Three biased qubits on a triangle with ZZ coupling, and one mode with longitudinal coupling

With Pauli matrices X, Y, Z and an untruncated oscillator a, in units of a's quantum,
H = 0.5(X₁ + X₂ + X₃) + Z₁ + Z₂ + Z₃ + 0.25(Z₁Z₂ + Z₁Z₃ + Z₂Z₃) + a†a + Z₂(a + a†).
Bound the ground energy E from below, by sums of squares and by constraints on the ground state's moments.

Bounds are rounded outwards (lower ones down, upper ones up). Gaps and percentages come from the printed numbers, unless stated otherwise.

H is real and commutes with the relabelling (3 → 1, 1 → 3). A Ritz state with up to 12 quanta gives E ≤ −3.706416, which is S ≈ 0.876 below the uncoupled level at −2.830. Dropping the square A†A with A = Z₂ + a leaves −1 + 0.5(X₁ + X₂ + X₃) + Z₁ + Z₂ + Z₃ + 0.25(Z₁Z₂ + Z₁Z₃ + Z₂Z₃), so E ≥ −3.8305, a gap of 0.14 S.

Any other squares A†A may be dropped too, if what remains acts on the qubits alone. Letting A combine a, a† and qubit operators of the same symmetry gives −3.7202, closing 89% of that gap. Further terms in A, the best pair first, with the runners-up in brackets:
Z₂a and Z₂a†: −3.70703, 99.5% closed (in their place, the pair with X₂a would reach about −3.71504 and that with Z₁X₂Z₃a −3.71637).
X₂a and X₂a†: −3.70663, 99.8% closed (in their place, the pair with iY₂a would reach about −3.70663 and that with Z₁X₂Z₃a −3.70670).

Pruned and rounded, such a certificate is H = R + Σ Qᵢⱼvᵢ†vⱼ, with Q positive semidefinite and given by its lower triangle:
v = (1, iY₂, Z₂, a, a†, Z₂a, Z₂a†),
Q = [0.053; 0.027, 0.059; 0.082, 0.25, 1.117; 0.002, 0.111, 0.499, 0.287; 0.052, 0.111, 0.475, 0.209, 0.212; −0.024, −0.11, −0.527, −0.209, −0.209, 0.292; 0.05, 0.11, 0.473, 0.209, 0.209, −0.209, 0.209].
Expanding reproduces H's terms with oscillators, here up to adjoints and relabelling:
Z₂a: −0.024 + 0.05 + 0.499 + 0.475 = 1
a†a: 0.287 + 0.212 + 0.292 + 0.209 = 1
a: 0.002 + 0.052 − 0.527 + 0.473 = 0
X₂a: −0.11 + 0.11 = 0
iY₂a: −0.111 + 0.111 = 0
a²: 0.209 − 0.209 = 0
Z₂a²: 0.209 − 0.209 = 0
Z₂a†a: −2·0.209 + 2·0.209 = 0
What remains is R = −1.65 + 0.5(X₁ + X₃) + Z₁ + Z₃ + 0.418Z₂ + 0.25(Z₁Z₂ + Z₁Z₃ + Z₂Z₃), whose lowest eigenvalue gives E ≥ −3.718. This short version closes 91% of the first gap.

Allowing every A that is linear in the oscillator is the same as minimizing ⟨H⟩ over moments of degree 2 with all ⟨A†A⟩ ≥ 0, and gives −3.70661. An eigenstate also has ⟨[H, O]⟩ = 0, which that optimum violates. Of the most violated cases, these four gain most, with shares from unrounded bounds:
[H, X₂a] = iY₂ − X₂a + 2iY₂a + 0.5i(Z₁Y₂a + Y₂Z₃a) + 2i(Y₂a² + Y₂a†a) has the mean 0.021. Imposed alone, it closes 22% of what is left.
[H, X₁X₂a] = iX₁Y₂ − X₁X₂a + 2i(X₁Y₂a + Y₁X₂a) + 0.5i(X₁Y₂Z₃a + Y₁X₂Z₃a) + 2i(X₁Y₂a² + X₁Y₂a†a) has the mean −0.015. Imposed alone, it closes 17% of what is left.
[H, Z₁X₂a] = iZ₁Y₂ + 0.5iY₂a − iY₁X₂a − Z₁X₂a + 2iZ₁Y₂a + 0.5iZ₁Y₂Z₃a + 2i(Z₁Y₂a² + Z₁Y₂a†a) has the mean −0.014. Imposed alone, it closes 16% of what is left.
[H, X₁X₂Z₃a] = iX₁Y₂Z₃ + 0.5i(X₁Y₂a + Y₁X₂a) − iX₁X₂Y₃a − X₁X₂Z₃a + 2i(X₁Y₂Z₃a + Y₁X₂Z₃a) + 2i(X₁Y₂Z₃a² + X₁Y₂Z₃a†a) has the mean 0.011. Imposed alone, it closes 13% of what is left.
A ground state has ⟨O†[H, O]⟩ ≥ 0 as well, since O cannot lower its energy. One case limits the fourth moment:
O = a²: ⟨2Z₂a†²a + 2a†²a²⟩ ≤ 0.

In the table O runs over the products whose commutator fits the degree, and ⟨Oᵢ†[H, Oⱼ]⟩ is a positive matrix. A row keeps the bound from a subset of its constraints if that came out higher.
constraints | moments | lower bound | gap/S | time
degree 2: squares | 127 | −3.70661 | 2.2e-4 | 20 ms
and [H, O] | 127 | −3.706454 | 4.3e-5 | 30 ms
and O†[H, O] | 127 | −3.706436* | 2.3e-5 | 0.9 s
degree 4: squares alone | 311 | −3.70661 | 2.2e-4 | 0.3 s
and O†[H, O] for O = a² | 311 | −3.706463 | 5.4e-5 | 0.2 s
and [H, O] | 311 | −3.706431 | 1.7e-5 | 0.3 s
and O†[H, O] | 311 | −3.706431* | 1.7e-5 | 20 s
*Proved, but the solver was too inaccurate to tell whether these constraints give more.
Squares of degree 4 alone gain nothing, as their quartic terms cannot cancel. The solver's residuals are bounded with the ground state's ‖aᵏψ‖ ≤ 1, which follows from taking those powers for O. Maximizing ⟨H⟩ under the last row's constraints gives E ≤ −3.70588 with no trial state.

With ⟨H⟩ held below the Ritz bound, the sixth row encloses these moments of the equal mixture of ground states:
moment | first row's optimum (uncertified) | proved
⟨X₁⟩ | −0.665 | [−0.6653, −0.6652]
⟨Z₁⟩ | −0.744 | [−0.7439, −0.7438]
⟨X₂⟩ | −0.228 | [−0.2276, −0.2275]
⟨Z₂⟩ | −0.965 | [−0.9662, −0.9660]
⟨Z₁Z₂⟩ | 0.715 | [0.7161, 0.7162]
⟨Z₁Z₃⟩ | 0.528 | [0.5281, 0.5282]
⟨Z₂a⟩ | −0.951 | [−0.9515, −0.9514]
⟨a²⟩ | 0.951 | [0.9514, 0.9515]
⟨a†a⟩ | 0.938 | [0.9392, 0.9394]